A Landau-level droplet of nine spin-polarized fermions at L = 78 with Coulomb repulsion: bounds from smaller clusters

Nine spin-polarized fermions in the plane are restricted to one Landau level, with orbitals of angular momentum 0, 1, 2, … and total angular momentum L = 78, which leaves 17,354 states. A pair of relative angular momentum m (odd) has the energy V_m = (2m − 1)!!/(2m)!!, which is 1/r in the lowest level, scaled. Bound the least interaction energy E.

Bounds are rounded outwards (lower ones down, upper ones up), the certificate's constant down, and the first term of each S(x) up. Gaps come from the printed numbers.

The energy is Σ V_m n_m, where n_m ≥ 0 is the mean number of pairs with that m, so conditions on the n_m bound it from below. The m of the 36 pairs sum to 9/2 times the part of L that isn't in the centre of mass, so Σ m n_m ≤ 9·78/2 = 351, a mean m ≤ 39/4. The optimum, on the convex hull of V_m, is n₉ = 22.5 and n₁₁ = 13.5, with V₉ ≈ 0.1855 and V₁₁ ≈ 0.1682, so E ≥ 22.5·0.1855 + 13.5·0.1682 → 6.44.

The guiding-centre structure factor at wave number √x is a mean square. Averaged over directions, that says S(x) = 4.5 exp(x/2) + Σ n_m L_m(x) ≥ 0, with Laguerre's L_m. With the first term rounded up, that optimum has S(0.4) ≈ 5.5 + 22.5·(−0.492) + 13.5·(−0.445) ≈ −11.6. Imposing it at 19 points up to x = 5 gives 7.69, at n₃ ≈ 11.32, n₅ ≈ 5.00, n₁₁ ≈ 9.74, n₁₇ ≈ 1.96 and n₁₉ ≈ 7.97 (rounded afterwards). The rounded certificate is V_m ≥ 0.3598 − 0.0119 m + 0.163 L_m(0.4) + 0.0216 L_m(1.2) + 0.00169 L_m(1.5) for m = 1, 3, …, 77, so E ≥ 36·0.3598 − 0.0119·351 − 0.163·5.5 − 0.0216·8.2 − 0.00169·9.53 ≥ 7.68. The unrounded certificate, which isn't printed, proves the stronger 7.69.

Clusters give another bound. Let e_k(M) be the least energy of k particles with angular momentum M. Any k of the nine have the same energy per pair as the whole, and a mean internal M ≤ 78(k − 1)/8, so the lower convex hull of e_k over all M ≤ 78 bounds that energy. Only M near the mean are listed, but the hull also takes in the others, bounded by diagonalization or by the hull for k − 1.
k = 3, mean M ≤ 39/2: for M = 15 to 24, e₃ ≥ 0.6234, 0.6234, 0.6117, 0.5682, 0.5682, 0.5597, 0.5255, 0.5255, 0.5188, 0.4912. The hull rests on M = 18 and 21, so E ≥ (36/3)·[(1/2)·0.5682 + (1/2)·0.5255] ≥ 6.56.
k = 4, mean M ≤ 117/4: for M = 25 to 34, e₄ ≥ 1.2838, 1.219, 1.219, 1.2018, 1.1857, 1.1322, 1.1322, 1.1183, 1.1052, 1.0617. The hull rests on M = 26 and 30, so E ≥ (36/6)·[(3/16)·1.219 + (13/16)·1.1322] ≥ 6.89.

From above, the best single configuration, in the orbitals 0, 1, 8, 9, 10, 11, 12, 13, 14, has n₁, n₃, …, n₁₅ ≈ 3.69, 5.31, 5.45, 4.60, 3.47, 2.10, 1.51, 1.55 and, from all its unrounded n_m, E ≤ 8.31. Diagonalization gives 2.11, 7.37, 5.42, 3.83, 3.12, 2.51, 2.16, 1.94 and E ≤ 8.04.
bound | largest matrix | E ≥ | gap/8.04 | time
pairs | 1 | 6.44 | 20% | –
pairs and S(x) | 1 | 7.69 | 4.4% | 90 ms
k = 3 | 48 | 6.56 | 18% | 20 ms
k = 4 | 441 | 6.89 | 14% | 0.3 s

For L = 75 to 80, the best of these methods, rerun at each L, put E in [7.85, 8.24], [7.80, 8.17], [7.75, 8.15], [7.69, 8.04], [7.64, 8.04], [7.59, 7.93].